Casimir bounds for Fe₁₄ as a hexacapped hexagonal bipyramid

All 14 sites are Fe³⁺ (s = 5/2). H = Σ J Sᵢ·Sⱼ over 36 bonds (model values, cm⁻¹):
J = 60 on 1–2, 1–6, 2–3, 3–4, 4–5, 5–6
J = 20 on 7–13, 8–14, 9–13, 10–14, 11–13, 12–14
J = 10 on 1–7, 1–12, 1–13, 1–14, 2–7, 2–8, 2–13, 2–14, 3–8, 3–9, 3–13, 3–14, 4–9, 4–10, 4–13, 4–14, 5–10, 5–11, 5–13, 5–14, 6–11, 6–12, 6–13, 6–14
Bound E₀, the lowest of its 7.8×10¹⁰ energies, by splitting H into solvable pieces.

Bounds are rounded outwards (lower ones down, upper ones up). Gaps, the slack and its shares come from the printed numbers.

If H is a sum of pieces, E₀ is at least the sum of their lowest eigenvalues. S(A) sums the spins on the sites A, so S(A)² = Σ s(s+1) + 2Σ Sᵢ·Sⱼ. Two such spins of sizes a and b, coupled to c (written a ⊗ b → c), have S(A)·S(B) = [c(c+1) − a(a+1) − b(b+1)]/2. Images are under the 12 symmetries generated by (2 6)(3 5)(7 12)(8 11)(9 10)(13 14) and (1 2)(3 6)(4 5)(8 12)(9 11).

Minimizing each bond, E₀ ≥ −6×60×(5/2)×(5/2 + 1) − 24×10×(5/2)×(5/2 + 1) − 6×20×(5/2)×(5/2 + 1) = −6300. That would need S₁₃·S(1…7,9,11) = −9×8.75 = −78.75, below its minimum −58.75.

A star is a site with some of its neighbours. A linear program shares the couplings among stars:
  10 S₁·S(2,6,7,14) ≥ −10×(5/2)×(10 + 1) = −275 [12 images]
  20 S₁₃·S(7,9,11) ≥ −20×(5/2)×(15/2 + 1) = −425; likewise S₁₄·S(8,10,12)
  10 S₁·S(2,6) ≥ −10×(5/2)×(5 + 1) = −150; likewise S₂·S(1,3), S₃·S(2,4), S₄·S(3,5), S₅·S(4,6) and S₆·S(1,5)
Pairs in several pieces get their full J: 6×10 = 60 on 1–2 (and pairs equivalent by symmetry). So E₀ ≥ −12×275 − 2×425 − 6×150 = −5050. No weights do better: ⟨Sᵢ·Sⱼ⟩ = −7.5 on 1–2; −6.25 on 1–7, 1–13; −85/12 on 7–13 (and images) obeys all such inequalities at this energy. But it makes S(1,2,7,13)² = 35 + 2×(−7.5 − 4×6.25 − 85/12) = −265/6, below its minimum 0.

Adding triangles and tetrahedra:
  5 S(1,2,7,13)² ≥ 0 [6 images]
  10 S₁₃·S(7,9,11) ≥ −10×(5/2)×(15/2 + 1) = −212.5; likewise S₁₄·S(8,10,12)
  25 S₁·S(2,6) ≥ −25×(5/2)×(5 + 1) = −375; likewise S₂·S(1,3), S₃·S(2,4), S₄·S(3,5), S₅·S(4,6) and S₆·S(1,5)
Pairs in several pieces get their full J: 2×25 + 10 = 60 on 1–2; 2×10 = 20 on 7–13 (and pairs equivalent by symmetry). Subtract the squares' s(s+1) terms, 120×8.75 = 1050. So E₀ ≥ −2×212.5 − 6×375 − 1050 = −3725. Bicliques such as S(13,14)·S(1…6) gain nothing.

S(A)², S(B)² and S(A)·S(B) commute, so mixed pieces are solvable too, bonded or not:
  0.8 S(1…6)² ≥ 0
  −0.8 S(1,2,7)·S(3,4,9) + 0.4 S(1,2,7)² + 0.4 S(3,4,9)² is least at 1/2 ⊗ 1/2 → 1: −0.8×0.25 + 0.4×0.75 + 0.4×0.75 = 0.4 [6 images]
  5.2 S₁·S(2,6,7,13) + 1.2 S(2,6,7,13)² is least at 5/2 ⊗ 5 → 5/2: 5.2×(−15) + 1.2×30 = −42 [12 images]
  −1.6 S₁·S(3,5,8,14) + 0.4 S(3,5,8,14)² is least at 5/2 ⊗ 5 → 15/2: −1.6×12.5 + 0.4×30 = −8 [12 images]
  13.6 S₁₃·S(7,9,11) + 0.4 S(7,9,11)² is least at 5/2 ⊗ 15/2 → 5: 13.6×(−21.25) + 0.4×63.75 = −263.5 [2 images]
  18.4 S₁·S(2,6) ≥ −18.4×(5/2)×(5 + 1) = −276; likewise S₂·S(1,3), S₃·S(2,4), S₄·S(3,5), S₅·S(4,6) and S₆·S(1,5)
Pairs in several pieces get their full J: 2×18.4 + 4×5.2 + 1.6 + 2×0.8 − 0.8 = 60 on 1–2; 2×2.4 + 1.6 + 2×0.8 − 2×0.8 − 4×1.6 = 0 on 1–3; 1.6 − 2×0.8 = 0 on 1–4; 5.2 + 2.4 + 3×0.8 = 10 on 1–7; 2.4 − 0.8 − 1.6 = 0 on 1–8; 0.8 − 0.8 = 0 on 1–9, 7–9; 5.2 + 2×2.4 + 2×0.8 − 1.6 = 10 on 1–13; 13.6 + 2×2.4 + 2×0.8 = 20 on 7–13 (and pairs equivalent by symmetry). Subtract the squares' s(s+1) terms, 98.4×8.75 = 861. So E₀ ≥ 6×0.4 − 12×42 − 12×8 − 2×263.5 − 6×276 − 861 = −3641.6.

Any state's mean energy bounds E₀ from above. A collinear state with 2, 4, 6…12 down frustrates 1–13, 1–14, 2–7, 2–8, 3–13, 3–14, 4–9, 4–10, 5–13, 5–14, 6–11, 6–12 and gives −6×375 − 6×125 − 12×62.5 + 12×62.5 = −3000. In a coupled state Sᵢ acts as gᵢS(A) (projection theorem), with g = 1 at first. Joining A to B adds the energy K times the product S(A)·S(B), where K = Σ J gᵢgⱼ over the bonds between them:
  Align S(2,6) to 5: g = 1/2.
  Align S(3,5) to 5: g = 1/2.
  Align S(7,9,11) to 15/2: g = 1/3.
  Align S(8,10,12) to 15/2: g = 1/3.
  S₁ with S(2,6), 5/2 ⊗ 5 → 5/2: product (8.75 − 8.75 − 30)/2 = −15, K = 2×60×(1/2) = 60, energy −900; g scales by (8.75 − 15)/8.75 = −5/7 and 12/7.
  S(1,2,6) with S₄, 5/2 ⊗ 5/2 → 5: product (30 − 8.75 − 8.75)/2 = 6.25, K = 0, energy 0; g scales by 1/2 and 1/2.
  S(1,2,4,6) with S(3,5), 5 ⊗ 5 → 0: product (0 − 30 − 30)/2 = −30, K = 2×60×(3/7)×(1/2) + 2×60×(1/2)×(1/2) = 390/7, energy −11700/7.
  S(7,9,11) with S₁₃, 15/2 ⊗ 5/2 → 5: product (30 − 63.75 − 8.75)/2 = −21.25, K = 3×20×(1/3) = 20, energy −425; g scales by (63.75 − 21.25)/30 = 17/12 and −5/12.
  S(7,9,11,13) with S₁₄, 5 ⊗ 5/2 → 15/2: product (63.75 − 30 − 8.75)/2 = 12.5, K = 0, energy 0; g scales by (30 + 12.5)/63.75 = 2/3 and 1/3.
  S(7,9,11,13,14) with S(8,10,12), 15/2 ⊗ 15/2 → 0: product (0 − 63.75 − 63.75)/2 = −63.75, K = 3×20×(1/3)×(1/3) = 20/3, energy −425.
So E₀ ≤ −900 − 11700/7 − 2×425 = −23950/7, with S = 0.

method | certified E₀ | relative gap to −3479.8
36 bonds | ≥ −6300.0 | 81%
+ 1370 stars | ≥ −5050.0 | 45%
+ 36 triangles and tetrahedra | ≥ −3725.0 | 7.0%
+ 129 bicliques | ≥ −3725.0 | 7.0%
39 pieces as above | ≥ −3641.6 | 4.6%
best mixed pieces found on pairs, ≤ 6 connected sites, stars or bicliques (0.2 s) | ≥ −3630.5 | 4.3%
SDP, ⟨O†O⟩ ≥ 0 for O linear in the spins (13 moments, <0.1 s) | ≥ −4200.1 | 21%
SDP, O quadratic (412 moments, 0.8 s) | ≥ −3497.7 | 0.51%
collinear | ≤ −3000.0 | 14%
coupled | ≤ −3421.4 | 1.7%
matrix-product state (80 multiplets kept, S = 0, 12 s) | ≤ −3479.8 | 0

Uncertified ⟨Sᵢ·Sⱼ⟩, averaged over images, in the matrix-product state (coupled state in brackets): −7.30 (−7.14) on 1–2, −0.07 (0.00) on 1–7, −0.0004 (0.00) on 1–13, −7.03 (−7.08) on 7–13. The last split's slack, −3479.8 + 3641.6 = 161.8, divides among its pieces by how far their means in that state (from unrounded correlations) exceed their minima:
piece | mean | minimum | share with images
5.2 S₁·S(2,6,7,13) + 1.2 S(2,6,7,13)² | −37.1 | −42 | 36%
18.4 S₁·S(2,6) | −268.7 | −276 | 27%
−0.8 S(1,2,7)·S(3,4,9) + 0.4 S(1,2,7)² + 0.4 S(3,4,9)² | 5.2 | 0.4 | 18%
−1.6 S₁·S(3,5,8,14) + 0.4 S(3,5,8,14)² | −5.8 | −8 | 16%
13.6 S₁₃·S(7,9,11) + 0.4 S(7,9,11)² | −261.4 | −263.5 | 3%
0.8 S(1…6)² | 0.03 | 0 | <0.5%